Barta's bound for the Heisenberg model on a 14-site fragment of the body-centred cubic lattice

For 14 spins 1/2, H = Σ Sᵢ·Sⱼ over 23 bonds: 1–3, 2–3, 2–4, 3–5, 3–6, 3–7, 4–6, 4–7, 5–8, 5–9, 6–8, 6–10, 7–8, 7–9, 7–10, 8–11, 8–12, 9–11, 9–12, 10–12, 11–13, 12–13, 12–14. Bound the lowest energy E with total Sᶻ = 0, and the step from E to the lowest energy with Sᶻ = 1.

Bounds are rounded outwards (lower ones down, upper ones up) unless marked “about”. Errors and the step's range come from the printed bounds.

Rotating the sublattice {1,2,5,6,7,11,12} by π about z (Marshall) makes every exchange element −1/2, so E ≥ min Hψ/ψ for any ψ > 0 on the 3432 configurations with 7 spins down. By Lieb–Mattis the ground state has spin (7 − 7)/2 = 0, so E is its energy. If a counts antiparallel bonds, ψ = 1 has Hψ/ψ = 5.75 − a. As a is at most 23 and averages 23×2×7×7/(14×13) = 161/13, −17.25 ≤ E ≤ −6.634.

Take ψ = tᵃ with t = 1.24. Exchanging an antiparallel bond's spins adds −½t^(the change in a) to the diagonal energy. The worst configuration at each a:
a | configurations | down spins of the worst | Hψ/ψ
23 | 2 | {1,2,5,6,7,11,12} | −5.75 − ½(2t⁻³ + 2t⁻⁴ + 6t⁻⁵ + 6t⁻⁶ + 4t⁻⁷ + 3t⁻⁸) ≥ −9.259
21 | 2 | {1,3,4,8,9,10,13} | −4.75 − ½(4t⁻³ + 2t⁻⁴ + 6t⁻⁵ + 6t⁻⁶ + 2t⁻⁷ + t⁻⁸) ≥ −8.382
20 | 8 | {1,4,5,6,7,11,12} | −4.25 − ½(t³ + t⁻² + 3t⁻³ + 4t⁻⁴ + 5t⁻⁵ + 4t⁻⁶ + t⁻⁷ + t⁻⁸) ≥ −8.765
19 | 14 | {2,3,5,6,7,11,12} | −3.75 − ½(t⁴ + t⁻¹ + 4t⁻³ + 4t⁻⁴ + 4t⁻⁵ + 3t⁻⁶ + t⁻⁷ + t⁻⁸) ≥ −8.526
18 | 32 | {1,2,6,7,9,11,12} | −3.25 − ½(t⁵ + t⁻¹ + 3t⁻² + 3t⁻³ + 6t⁻⁴ + 4t⁻⁵) ≥ −8.833
17 | 68 | {1,2,6,7,8,11,12} | −2.75 − ½(t⁶ + 2t⁻¹ + 2t⁻² + 8t⁻³ + 4t⁻⁴) ≥ −8.969
16 | 116 | {1,2,6,7,8,9,12} | −2.25 − ½(2t² + 3t + 1 + 5t⁻² + 5t⁻³) ≥ −9.085
15 | 222 | {1,2,5,6,8,11,12} | −1.75 − ½(t⁸ + 6t⁻¹ + 4t⁻² + 4t⁻³) ≥ −9.314
14 | 456 | {1,2,6,8,9,11,12} | −1.25 − ½(t⁴ + t³ + t² + 2t + 3 + 6t⁻¹) ≥ −9.314
13 | 632 | {1,2,6,8,10,11,12} | −0.75 − ½(3t⁴ + 4t + 2 + 4t⁻¹) ≥ −9.390
12 | 688 | {2,3,5,6,8,12,13} | −0.25 − ½(2t⁴ + t³ + 2t² + 5t + 2) ≥ −9.206
11 | 626 | {1,4,7,9,10,12,13} | 0.25 − ½(3t⁴ + 2t³ + 2t² + 4t) ≥ −9.221
10 | 336 | {2,3,5,6,8,11,13} | 0.75 − ½(3t⁴ + 4t³ + t² + 2t) ≥ −8.619
9 | 160 | {1,3,5,6,8,11,13} | 1.25 − ½(3t⁴ + 6t³) ≥ −8.017
8 | 44 | {1,3,5,7,8,9,11} | 1.75 − ½(t⁵ + 3t⁴ + 4t³) ≥ −7.076
7 | 24 | {1…5,7,9} | 2.25 − ½(2t⁵ + 3t⁴ + 2t³) ≥ −6.135
5 | 2 | {1,2,3,4,6,7,10} | 3.25 − ½(2t⁶ + 2t⁵ + t⁴) ≥ −4.499
So E ≥ −9.390. Raising t worsens the row a = 13, and lowering it a = 23. Numerically, those values of a hold 9.8% and 19% of the true state's weight.

For comparison, H is the sum of the stars of 1, 2, 3, 4 and 5 bonds around {1,2,5,6,7,11,12}, with the minima −(1 + 2)/4, −(2 + 2)/4, −(3 + 2)/4, −(4 + 2)/4 and −(5 + 2)/4, so E ≥ −0.75 − 1 − 2×1.25 − 1.5 − 2×1.75 = −9.25.

The eigenvector certifies −8.22203 ≤ E ≤ −8.22202. Barta's and Rayleigh's bounds, each optimized, with parameters counted after symmetry and errors relative to that upper end:
  tᵃ (1 parameter): −9.332 (14%) and −7.925 (3.6%)
  a factor per bond (12 parameters, 0.1 s): −8.933 (8.6%) and −8.070 (1.8%)
  + pairs at distance 2 (29 parameters, 0.2 s): −8.685 (5.6%) and −8.144 (0.95%)
  + all pairs (42 parameters, 0.3 s): −8.559 (4.1%) and −8.174 (0.58%)
Rayleigh's best t is about 1.289, and at its unrounded value Barta's bound is about −10.3.

With 6 spins down, such functions give [−8.423, −8.002]. So by them alone the singlet–triplet gap lies between −8.423 + 8.174 = −0.249 and −8.002 + 8.559 = 0.557, which doesn't even show its sign. That sector's eigenvector certifies [−8.04063, −8.04062], and the two eigenvectors narrow the difference to [0.18139, 0.18141].